Density-matrix bounds for LiCN as the C–N bond stretches, (6e, 6o)

The model geometry is linear, with these bond lengths in Å: C–N 1.17; Li–C 1.91. From there C–N is set to r = 1, 1.17, 1.4, 1.7, 2, 2.3 and 2.9 Å, the pieces moving rigidly. At each point H is the Coulomb Hamiltonian of 6 electrons in the 6 natural orbitals of a ¹A₁ CASSCF/cc-pVDZ solution, with 5 inner orbitals (5 a₁) kept full. This finite model is defined by its integrals in double precision, and its lower bounds say nothing about the continuum.

Orbitals at 1.17 Å (C2v labels; main atomic weights):
1 (a₁): σ(C–N); N 2p 53%, C 2p 33%
2 (b₁), 3 (b₂): π(C–N); N 2p 54%, C 2p 46%
4 (b₁), 5 (b₂): π*(C–N); C 2p 53%, N 2p 45%
6 (a₁): σ*(C–N); C 2p 28%, C 2s 25%, N 2p 23%

E(r) is H's lowest singlet eigenvalue, in millihartree (mEh) from −99.778 hartree. The correlation energy will mean its depth below the restricted Hartree–Fock solution of H that is reached from Φ, the closed-shell determinant of these orbitals with most weight in that state. How do the lower bounds hold up along this path, and do MP2 or coupled cluster fall below them?

Energy bounds are rounded outwards (lower ones down, upper ones up), and MP2, CCSD and CCSD(T) energies towards E. The bounds' gaps, and the percentages that follow, come from the printed numbers.

⟨H⟩ is linear in the one- and two-electron density matrices (the moments), so its minimum under conditions that every state obeys is a lower bound, here certified in interval arithmetic. The minimizing moments are called the optimum. With annihilators a, occupations n = a†a and their total N, ⟨B†B⟩ ≥ 0 for any linear combination B of monomials aa (D), a†a† (Q) or a†a (G). For aaa (T1) or a†aa (T2), the three-electron terms cancel in ⟨B†B + BB†⟩ ≥ 0. The moments are spin-invariant, and obey the sum rules ⟨X(N − 6)⟩ = ⟨XS_z⟩ = 0 for X = 1 or a†a.

Full CI gives the trial state Ψ (¹A₁), which is numerically exact, so the gaps below are the lower bounds' own slack.
r | natural occupations | weight of Φ | correlation energy | E ≤
1 Å | 1.99 1.96 1.96 0.04 0.04 0.01 | 0.96 | 90.9 | −13.676
1.17 Å | 1.98 1.94 1.94 0.06 0.06 0.02 | 0.94 | 118 | −117.724
1.4 Å | 1.97 1.89 1.89 0.11 0.11 0.04 | 0.88 | 163 | −60.411
1.7 Å | 1.92 1.76 1.76 0.24 0.24 0.08 | 0.75 | 229 | 68.57
2 Å | 1.80 1.49 1.49 0.51 0.51 0.20 | 0.49 | 256 | 154.38
2.3 Å | 1.58 1.23 1.23 0.77 0.77 0.42 | 0.26 | 388 | 189.42
2.9 Å | 1.24 1.06 1.06 0.94 0.94 0.76 | 0.11 | 416 | 202.913

Lower bounds, with each gap as a share of the correlation energy:
r | DQ | DQG | DQG+T1 | DQG+T1+T2
1 Å | −396 (421%) | −15.85 (2.4%) | −15.279 (1.8%) | −14.008 (0.37%)
1.17 Å | −660 (460%) | −121.55 (3.2%) | −120.65 (2.5%) | −118.432 (0.60%)
1.4 Å | −880 (503%) | −68.09 (4.7%) | −66.16 (3.5%) | −62.097 (1.0%)
1.7 Å | −1143 (529%) | 53.35 (6.6%) | 58.55 (4.4%) | 64.75 (1.7%)
2 Å | −1372 (596%) | 138.52 (6.2%) | 145.81 (3.3%) | 150.02 (1.7%)
2.3 Å | −1556 (450%) | 177.34 (3.1%) | 184.22 (1.3%) | 187.35 (0.53%)
2.9 Å | −1811 (484%) | 199.58 (0.80%) | 202.547 (0.088%) | 202.779 (0.032%)
mean seconds | 0.04 | 0.08 | 0.1 | 0.4

Next is the DQG optimum, uncertified. An eigenvalue is the least value of a condition's mean square over B with coefficients of norm 1 (– if above −10⁻⁵).
r | DQG gap | largest difference from Ψ's occupations | T1 eigenvalue | T2 eigenvalue | gap closed by T1
1 Å | 2.174 | 0.0025 | −0.0010 | −0.0014 | 26%
1.17 Å | 3.826 | 0.0058 | −0.0014 | −0.0023 | 24%
1.4 Å | 7.679 | 0.015 | −0.0034 | −0.0068 | 25%
1.7 Å | 15.22 | 0.0094 | −0.019 | −0.032 | 34%
2 Å | 15.86 | 0.0081 | −0.021 | −0.041 | 46%
2.3 Å | 12.08 | 0.053 | −0.050 | −0.068 | 57%
2.9 Å | 3.333 | 0.059 | −0.055 | −0.096 | 89%

At 1.17 Å, Ψ has the leading weights |222000⟩ 0.936, |211110⟩ 0.018, |202200⟩ 0.015 (digits are occupations of that point's natural orbitals, in order). The DQG optimum violates T1, for example on orbitals 1 [σ(C–N)], 4 [π*(C–N)] and 6 [σ*(C–N)]. Take B₁ = a₄↓a₄↑a₁↑ and B₂ = a₆↓a₆↑a₁↑ (braces are anticommutators).
rounded mean of | Ψ | DQG
{B₁†, B₁} = n₁↑n₄↑n₄↓ + (1−n₁↑)(1−n₄↑)(1−n₄↓) = 1 − n₁↑ − n₄↑ − n₄↓ + n₁↑n₄↑ + n₁↑n₄↓ + n₄↑n₄↓ | 0.02125 | 0.02341
{B₂†, B₂} = n₁↑n₆↑n₆↓ + (1−n₁↑)(1−n₆↑)(1−n₆↓) | 0.00041 | −0.00001
{B₁†, B₂} = [n₁↑ + (1−n₁↑)]a†₄↑a†₄↓a₆↓a₆↑ = a†₄↑a†₄↓a₆↓a₆↑ | 0.00198 | 0.00266
The last column's −0.00001 for B₂ is already impossible, and the cross term makes it worse. For B = B₁ − 6B₂, ⟨B†B + BB†⟩ = 0.02341 − 36×0.00001 − 12×0.00266 = −0.00887, against 0.01225 in Ψ. Alone, this 2×2 block gives E ≥ −121.52, closing 0.8% of the gap.

That optimum also violates T2, for example on orbitals 1 [σ(C–N)], 3 [π(C–N)], 4, 5 [π*(C–N)] and 6 [σ*(C–N)]. Take B₁ = a†₄↓a₆↑a₁↑ and B₂ = a†₄↓a₅↑a₃↑.
rounded mean of | Ψ | DQG
{B₁†, B₁} = n₁↑(1−n₄↓)n₆↑ + (1−n₁↑)n₄↓(1−n₆↑) = n₄↓ − n₁↑n₄↓ + n₁↑n₆↑ − n₄↓n₆↑ | 0.00060 | 0.00017
{B₂†, B₂} = n₃↑(1−n₄↓)n₅↑ + (1−n₃↑)n₄↓(1−n₅↑) | 0.00086 | 0.00005
{B₁†, B₂} = [(1−n₄↓) + n₄↓]a†₁↑a†₆↑a₅↑a₃↑ = a†₁↑a†₆↑a₅↑a₃↑ | 0.00033 | 0.00037
In the last column the cross term's size exceeds the Cauchy–Schwarz limit √(0.00017×0.00005) = 0.00009. For B = B₁ − B₂, ⟨B†B + BB†⟩ = 0.00017 + 0.00005 − 2×0.00037 = −0.00052, against 0.00080 in Ψ. Alone, this 2×2 block gains next to nothing.

At 2 Å, where the DQG gap is largest in mEh, Ψ has the leading weights |222000⟩ 0.493, |202200⟩ 0.109, |220020⟩ 0.109. The DQG optimum violates T2, for example on orbitals 1 [σ(C–N)], 2 [π(C–N)], 4 [π*(C–N)] and 6 [σ*(C–N)]. Take B₁ = a†₂↓a₁↓a₁↑ and B₂ = a†₄↑a₆↑a₁↑.
rounded mean of | Ψ | DQG
{B₁†, B₁} = n₁↑n₁↓(1−n₂↓) + (1−n₁↑)(1−n₁↓)n₂↓ = n₂↓ + n₁↑n₁↓ − n₁↑n₂↓ − n₁↓n₂↓ | 0.238 | 0.250
{B₂†, B₂} = n₁↑(1−n₄↑)n₆↑ + (1−n₁↑)n₄↑(1−n₆↑) | 0.034 | 0.008
{B₁†, B₂} = [n₁↑ + (1−n₁↑)]a†₁↓a†₄↑a₆↑a₂↓ = a†₁↓a†₄↑a₆↑a₂↓ | 0.078 | 0.068
In the last column the cross term's size exceeds the Cauchy–Schwarz limit √(0.250×0.008) = 0.045. For B = B₁ − 3B₂, ⟨B†B + BB†⟩ = 0.250 + 9×0.008 − 6×0.068 = −0.086, against 0.076 in Ψ. Alone, this 2×2 block gives E ≥ 138.86, closing 2.1% of the gap.

That optimum also violates T1, for example on orbitals 1 [σ(C–N)], 2 [π(C–N)], 4 [π*(C–N)] and 6 [σ*(C–N)]. Take B₁ = a₄↑a₁↓a₁↑ and B₂ = a₆↑a₂↓a₁↑.
rounded mean of | Ψ | DQG
{B₁†, B₁} = n₁↑n₁↓n₄↑ + (1−n₁↑)(1−n₁↓)(1−n₄↑) = 1 − n₁↑ − n₁↓ − n₄↑ + n₁↑n₁↓ + n₁↑n₄↑ + n₁↓n₄↑ | 0.237 | 0.250
{B₂†, B₂} = n₁↑n₂↓n₆↑ + (1−n₁↑)(1−n₂↓)(1−n₆↑) | 0.033 | 0.008
{B₁†, B₂} = [n₁↑ + (1−n₁↑)]a†₁↓a†₄↑a₆↑a₂↓ = a†₁↓a†₄↑a₆↑a₂↓ | 0.078 | 0.068
In the last column the cross term's size exceeds the Cauchy–Schwarz limit √(0.250×0.008) = 0.045. For B = B₁ − 3B₂, ⟨B†B + BB†⟩ = 0.250 + 9×0.008 − 6×0.068 = −0.086, against 0.066 in Ψ. Alone, this 2×2 block gives E ≥ 138.80, closing 1.8% of the gap.

At 2.9 Å, Ψ has the leading weights |211110⟩ 0.116, |222000⟩ 0.107, |202200⟩ 0.088. The DQG optimum violates T2, for example on orbitals 1 [σ(C–N)], 2 [π(C–N)], 4 [π*(C–N)] and 6 [σ*(C–N)]. Take B₁ = a†₆↓a₄↑a₁↓ and B₂ = a†₆↓a₆↑a₂↓.
rounded mean of | Ψ | DQG
{B₁†, B₁} = n₁↓n₄↑(1−n₆↓) + (1−n₁↓)(1−n₄↑)n₆↓ = n₆↓ + n₁↓n₄↑ − n₁↓n₆↓ − n₄↑n₆↓ | 0.388 | 0.504
{B₂†, B₂} = n₂↓n₆↑(1−n₆↓) + (1−n₂↓)(1−n₆↑)n₆↓ | 0.196 | 0.028
{B₁†, B₂} = [(1−n₆↓) + n₆↓]a†₁↓a†₄↑a₆↑a₂↓ = a†₁↓a†₄↑a₆↑a₂↓ | 0.210 | 0.190
In the last column the cross term's size exceeds the Cauchy–Schwarz limit √(0.504×0.028) = 0.119. For B = B₁ − 2B₂, ⟨B†B + BB†⟩ = 0.504 + 4×0.028 − 4×0.190 = −0.144, against 0.332 in Ψ. Alone, this 2×2 block, the better of two tried, gives E ≥ 199.86, closing 8.4% of the gap.

MP2, CCSD (iterated from the CISD amplitudes) and CCSD(T) are floating-point values for the same H, on the restricted Hartree–Fock solution that Φ relaxes to. A value below a lower bound is marked with the first rung that shows it. Unmarked values lie above E.
r | HOMO–LUMO gap (hartree) | MP2 | CCSD | CCSD(T)
1 Å | 1.03 | −7.7 | −13.12 | −13.14
1.17 Å | 0.81 | −114.7 | −116.37 | −116.37
1.4 Å | 0.61 | −69.5 < DQG | −56.6 | −56.6
1.7 Å | 0.43 | 145.4 | 76.3 | 57.9 < DQG+T1
2 Å | 0.39 | 346.8 | 162.0 | 69.6 < DQG
2.3 Å | 0.27 | 368.5 | 204.0 | −168.9 < DQG
2.9 Å | 0.19 | 483.2 | 389.3 | 387.7
MP2 is below this H's exact energy at 1.4 Å, by at least −62.097 − (−69.5) = 7.403 mEh (4.5% of the correlation energy). CCSD(T) is below this H's exact energy at 1.7 Å, 2 Å and 2.3 Å, at 2.3 Å by at least 187.35 − (−168.9) = 356.25 mEh (92% of the correlation energy).

One point's lower bound and another's upper bound enclose E(2.9 Å) − E(1.17 Å), which the trial energies put at 320.637.
conditions | at least | at most | width over that
DQG | 199.58 − (−117.724) = 317.304 | 202.913 − (−121.55) = 324.463 | 2.2%
DQG+T1 | 202.547 − (−117.724) = 320.271 | 202.913 − (−120.65) = 323.563 | 1.0%
DQG+T1+T2 | 202.779 − (−117.724) = 320.503 | 202.913 − (−118.432) = 321.345 | 0.26%
DQG proves that 1.17 Å is the lowest of these points in this orbital space, whereas DQ cannot rule out 1 Å, 1.4 Å, 1.7 Å, 2 Å, 2.3 Å or 2.9 Å.